Building a superpotential for a sum of two powers in two dimensions, one function at a time

In the continuum in two dimensions, H = −∇² + V(r) (ħ = 1, mass ½), with V(r) = r² − 1/√r. Bound the lowest level E with m = 0 and with |m| = 1 by factorizing H. Errors are relative to the kinetic energy.

Bounds are rounded outwards (lower ones down, upper ones up). Errors come from the printed numbers, unless stated otherwise.

For m = 0 and any φ(r), let A = d/dr − 1/(2r) + φ. On reduced radial functions H = A†A + L, where L = V + φ′ + φ/r − φ², so E ≥ inf L (Barta), as A†A ≥ 0. If the solution of Au = 0 has a finite norm and energy, it gives the upper bound ⟨L⟩. Maximizing inf L is a convex problem. Of 34 candidate terms, each step adds the one that does best and can be rounded and proved in interval arithmetic, with near ties going to the shorter formula. A few of the others, picked by rank, are compared with it, using unrounded and uncertified optima. The tables give each step's bounds, L at a few radii, and the time to round and prove the lower bound. Errors are measured from the middle of the node count's interval.

1. Alone, √r leaves an error of 31%. Using √(0.2 + r) instead would make it 1.4 times as large, and using a constant instead would make it 2.9 times as large. With φ = √r, L = 0.5/√r − r + r² ≥ 0.38, tightest at r ≈ 0.71. Here u = √r exp(−2r^(3/2)/3).
2. Adding r e^(−2r) removes 75% of the error. That gain would be 94% as large with r, under 1% with 1/(2 + r) and under 1% with 1/r. With φ = 1.33√r − 1.28r e^(−2r), L = 0.995/√r − 1.7689r + r² − 2.56e^(−2r) + 2.56r e^(−2r) + 3.4048r^(3/2) e^(−2r) − 1.6384r²e^(−4r) ≥ 0.652, tightest at r ≈ 0.30 and 1.1. Here u = √r exp(−133r^(3/2)/150 − 0.32e^(−2r) − 0.64r e^(−2r)).
3. Adding r removes 51% of the error. That gain would be 51% as large with r/(0.25 + r²), under 1% with 1/(2 + r) and under 1% with 1/√r. With φ = 0.73√r − 0.34r e^(−2r) + 0.48r, L = 0.095/√r + 0.96 − 0.5329r − 0.7008r^(3/2) + 0.7696r² − 0.68e^(−2r) + 0.68r e^(−2r) + 0.4964r^(3/2) e^(−2r) + 0.3264r²e^(−2r) − 0.1156r²e^(−4r) ≥ 0.698, tightest at r ≈ 0.14 and 1.1.
4. Adding r e^(−0.5r) removes 99% of the error. That gain would be 98% as large with r/(4 + r²). With φ = 0.669√r − 0.021r e^(−2r) + 0.72252r − 0.34044r e^(−0.5r), φ′ = 0.3345/√r + 0.021(2r − 1)e^(−2r) + 0.72252 + 0.17022(r − 2)e^(−0.5r) and L ≥ 0.74115, tightest at r ≈ 0.15, 0.71 and 1.5.

A validated node count gives 0.74138305 < E < 0.74138306, with a kinetic energy near 1.18.
step | lower | error | upper | error | L(0.06) | L(0.36) | L(0.75) | L(1.3) | L(2) | time
1 | 0.38 | 31% | 0.840 | 8.4% | 1.98 | 0.60 | 0.39 | 0.83 | 2.35 | 8 ms
2 | 0.652 | 7.6% | 0.7495 | 0.69% | 1.865 | 0.661 | 0.690 | 0.680 | 1.387 | 30 ms
3 | 0.698 | 3.7% | 0.7434 | 0.17% | 0.749 | 0.732 | 0.719 | 0.722 | 1.120 | 40 ms
4 | 0.74115 | 0.020% | 0.74138340 | 0.000029% | 0.74237 | 0.74132 | 0.74116 | 0.74121 | 0.74388 | 80 ms

Refitting without one term multiplies the final unrounded error by ∞ (√r), 12 (r e^(−2r)), 400 (r) and 200 (r e^(−0.5r)). At step 4 the dual optimum (uncertified), the lowest-energy distribution that these terms can't rule out, puts probabilities 0.122, 0.619 and 0.259 at r ≈ 0.151, 0.652 and 1.51. Its ⟨r⟩ ≈ 0.813 and ⟨V⟩ ≈ −0.435 compare with the true 0.813 and −0.437.

For |m| = 1, L = V + φ′ + 3φ/r − φ².

1. Alone, √r leaves an error of 21%. Using √(0.5 + r) instead would make it 1.3 times as large, and using a constant instead would make it 2.2 times as large. With φ = 1.2√r, L = 3.2/√r − 1.44r + r² ≥ 2.62, tightest at r ≈ 1.3. Here u = r^(3/2) exp(−0.8r^(3/2)).
2. Adding r removes 91% of the error. That gain would be 97% as large with r e^(−r). With φ = 0.286√r + 0.82r, L = 0.001/√r + 3.28 − 0.081796r − 0.46904r^(3/2) + 0.3276r² ≥ 3.031, tightest at r ≈ 1.4. Here u = r^(3/2) exp(−143r^(3/2)/750 − 0.41r²).
3. Adding r e^(−0.5r) removes 99% of the error. That gain would be 97% as large with e^(−0.5r). With φ = 0.293√r + 0.879r − 0.1275r e^(−0.5r), L = 0.0255/√r + 3.516 − 0.085849r − 0.515094r^(3/2) + 0.227359r² − 0.51e^(−0.5r) + 0.06375r e^(−0.5r) + 0.074715r^(3/2) e^(−0.5r) + 0.224145r²e^(−0.5r) − 0.01625625r²e^(−r) ≥ 3.07237, tightest at r ≈ 0.78 and 1.7.

A validated node count gives 3.07292653 < E < 3.07292654, with a kinetic energy near 2.12.
step | lower | error | upper | error | L(0.3) | L(0.79) | L(1.3) | L(1.8) | L(3) | time
1 | 2.62 | 21% | 3.150 | 3.6% | 5.50 | 3.09 | 2.62 | 3.03 | 6.53 | 6 ms
2 | 3.031 | 2.0% | 3.07336 | 0.020% | 3.210 | 3.092 | 3.033 | 3.062 | 3.546 | 20 ms
3 | 3.07237 | 0.026% | 3.07292718 | 0.000030% | 3.07697 | 3.07241 | 3.07261 | 3.07241 | 3.1012 | 60 ms

At step 3 the dual optimum (uncertified), the lowest-energy distribution that these terms can't rule out, puts probabilities 0.45 and 0.55 at r ≈ 0.759 and 1.72. Its ⟨r⟩ ≈ 1.29 and ⟨V⟩ ≈ 0.950 compare with the true 1.29 and 0.952.

These factorizations alone put the excitation energy between 2.33098 and 2.33178.